Coupled CH₃ and NH₃ tops in the ethylammonium ion

In the ethylammonium ion (SMILES CC[NH3+]), top 1 is a CH₃ on C and top 2 a NH₃ on C. Let φᵢ be top i's angle from the potential's minimum, right-handed about the bond that points out to it. With pᵢ = −i∂/∂φᵢ, yᵢ = 1 − cos 3φᵢ and sᵢ = sin 3φᵢ, the model on the torus is, in cm⁻¹,

H = 6.24p₁² + 7.05p₂² − 1.57p₁p₂ + 585y₁ + 457y₂ + 47y₁y₂ − 46s₁s₂.

The potential was fitted to MP2/def2-TZVP energies of relaxed structures (rms error 6 cm⁻¹), and the kinetic terms come from the moments of inertia; the rounded numbers define H. Each pᵢ is conserved modulo 3. Let E(σ₁,σ₂) be the lowest level with pᵢ ≡ σᵢ, and bound E(0,0), E(1,0), E(0,1), E(1,1) and E(1,−1) well enough to order them. All claims are about this model, not about experiment.

Bounds, including derived ones and the separated tops' levels, are rounded outwards (lower ones down, upper ones up), unless marked ≈. The percentage comes from the printed numbers.

First separate the tops, using −1.57p₁p₂ ≥ −0.785(p₁² + p₂²), 47y₁y₂ ≥ 0 and −46s₁s₂ ≥ −23(s₁² + s₂²). Then H ≥ h₁ + h₂, with h₁ = 5.455p₁² + 585y₁ − 23s₁² and h₂ = 6.265p₂² + 457y₂ − 23s₂². Plane waves with a bounded tail give their two lowest levels from below: h₁ has 112.603 and 332.53 for σ = 0, and 112.603 and 332.53 for σ = ±1; h₂ has 105.074 and 309.435 for σ = 0, and 105.075 and 309.423 for σ = ±1. The sum of the two tops' lowest levels bounds a sector's lowest level. The smaller sum with one top excited, β, bounds its next level.

sector | separable bound | β
(0,0) | 217.677 | 422.038
(1,0) | 217.677 | 422.038
(0,1) | 217.678 | 422.026
(1,1) | 217.678 | 422.026
(1,−1) | 217.678 | 422.026

Against the upper bound E(0,0) ≤ 241.473340 found below, this is 23.8 too low (9.9% of E(0,0), in 500 ms), whereas the product state closest to the last Ritz vector below gives E(0,0) ≤ 241.526, 0.053 higher. Switching on one coupling at a time (uncertified), −1.57p₁p₂ moves the level by −0.41 and leaves a slack of 14; 47y₁y₂ moves the level by 0.67 and leaves a slack of 0.68; −46s₁s₂ moves the level by −0.18 and leaves a slack of 9.1.

In waves with pᵢ = σᵢ + 3kᵢ, the diagonal is the kinetic energy plus 1089, and the elements for a step in (p₁, p₂) are −316 for ±(3, 0), −252 for ±(0, 3), 23.25 for ±(3, 3) and 0.25 for ±(3, −3). Keep |kᵢ| ≤ M. The Ritz vector's mean and variance, evaluated exactly, go into Temple's inequality with β. In the table it first beats the separable bound at M = 3, where it is 242.495 − 1256.5/(422.038 − 242.495) ≈ 235.50 for E(0,0). Differences between sectors are taken before the levels' bounds are rounded.

M | E(0,0) | E(1,0) − E(0,0) | E(0,1) − E(0,0) | E(1,1) − E(1,−1) | time
1 | [−844, 367] | [−1326, 1215] | [−1329, 1215] | [−1453, 1509] | 9 ms
2 | [183, 257] | [−77, 76] | [−77, 75] | [−84, 84] | 20 ms
3 | [235.4, 242.5] | [−9, 8] | [−8, 8] | [−10, 10] | 30 ms
4 | [241.16, 241.51] | [−0.50, 0.37] | [−0.39, 0.35] | [−0.6, 0.6] | 50 ms
5 | [241.4653, 241.4740] | [−0.016, 0.010] | [−0.010, 0.010] | [−0.017, 0.017] | 80 ms
6 | [241.47322, 241.47335] | [−0.00024, 0.00016] | [0.00034, 0.00060] | [−0.00029, 0.00029] | 100 ms
7 | [241.473338, 241.473340] | [2.27×10⁻⁵, 2.66×10⁻⁵] | [0.0004741, 0.0004763] | [−2.8×10⁻⁶, 2.8×10⁻⁶] | 200 ms
8 | [241.473339, 241.473340] | [2.5385×10⁻⁵, 2.5408×10⁻⁵] | [0.00047525, 0.00047527] | [−1.8×10⁻⁸, 1.7×10⁻⁸] | 200 ms
9 | [241.473339, 241.473340] | [2.5401×10⁻⁵, 2.5402×10⁻⁵] | [0.00047525, 0.00047526] | [−3.6×10⁻¹⁰, −2.1×10⁻¹⁰] | 400 ms
10 | [241.473339, 241.473340] | [2.5401×10⁻⁵, 2.5402×10⁻⁵] | [0.00047525, 0.00047526] | [−2.8544×10⁻¹⁰, −2.8507×10⁻¹⁰] | 400 ms
11 | [241.473339, 241.473340] | [2.5401×10⁻⁵, 2.5402×10⁻⁵] | [0.00047525, 0.00047526] | [−2.8526×10⁻¹⁰, −2.8525×10⁻¹⁰] | 500 ms

The sign of E(1,0) − E(0,0) is fixed at M = 7, the sign of E(0,1) − E(0,0) is fixed at M = 6 and the sign of E(1,1) − E(1,−1) is fixed at M = 9. The last row's bounds also put E(0,1) − E(1,0) in [0.00044985, 0.00044986] and E(1,1) − E(0,1) in [2.5401×10⁻⁵, 2.5402×10⁻⁵], so the order in the ethylammonium ion is E(0,0) < E(1,0) < E(0,1) < E(1,1) < E(1,−1). The splitting E(1,0) − E(0,0) is 761.50 to 761.54 kHz. For independent tops the splittings would add; here the mean of E(1,±1) departs from that by an amount in [−1.04×10⁻¹⁰, −1.03×10⁻¹⁰]. Alone, and uncertified, −1.57p₁p₂ would make E(1,1) − E(1,−1) equal to −4.8×10⁻¹⁰, and −46s₁s₂ to 3.3×10⁻¹³.

Gaps and ratios use the printed bounds unless stated. Intermediate decimals and uncertified values are each rounded from full precision. The conclusions use the row M = 11.